A wire with four sharp bends

A hard-walled strip of width 1 has mitred corners. Its centre line comes from infinity, turns 120° left at A, runs 3.5, turns 30° left at B, runs 3.5, turns 120° right at C, runs 2, turns 45° right at D, and goes on for ever. Bound the eigenvalues λₙ of −∇² below the continuum's edge π².

Bounds are rounded outwards (lower ones down, upper ones up). Gaps and binding energies come from the printed numbers.

A 60° sector of radius 2 fits into the outer corner at A, out to the inner corner. The first zero of J₃ is below 6.381, so λ₁ ≤ (6.381/2)² ≤ 10.18, too high to show binding.

Let the two leads start 1/4 beyond the first and last inner corners. Cut each lead off. A hard wall at the cut raises the levels. A Robin wall with the coefficient κ = √(t − ε), where t is that lead's threshold, can only lower any level that lies below the energy ε. With ε at the edge, finite elements (Lehmann–Goerisch from below, Ritz from above) bracket the count:

lead kept, in widths | Robin levels ≥ | hard levels ≤ | count | time
0 | 7.494, 7.888, 10.07 | 7.928, 8.551, 10.15 | 2 | 0.5 s
1/2 | 7.799, 7.903, 10.05 | 7.915, 8.051, 10.13 | 2 | 0.5 s
3/2 | 7.905, 7.908, 9.989 | 7.910, 7.927, 10.12 | 2 | 0.6 s

Putting ε at each level gives the lower bounds below, and trial tails that decay at the rate κ give the upper ones. Binding is the edge minus the upper bound.

n | κ | lower | upper | binding/edge | gap/binding
1 | 1.399 | 7.90892 | 7.90931 | 19.9% | 0.020%
2 | 1.396 | 7.9141 | 7.9180 | 19.8% | 0.20%

So exactly two levels lie below the edge. By the same method, a lone bend has its lowest level in [9.8597, 9.8599] at 30°, [9.8208, 9.8210] at 45° and [7.9131, 7.9186] at 120°. So by the upper bounds λ₁ binds 1.00 times as strongly as the sharpest bend alone. The table gives the trial probabilities (uncertified).

n | AB | BC | CD | both ends
1 | 0.3% | 49.2% | 49.4% | 1.1%
2 | 49.7% | 0.3% | 0.3% | 49.7%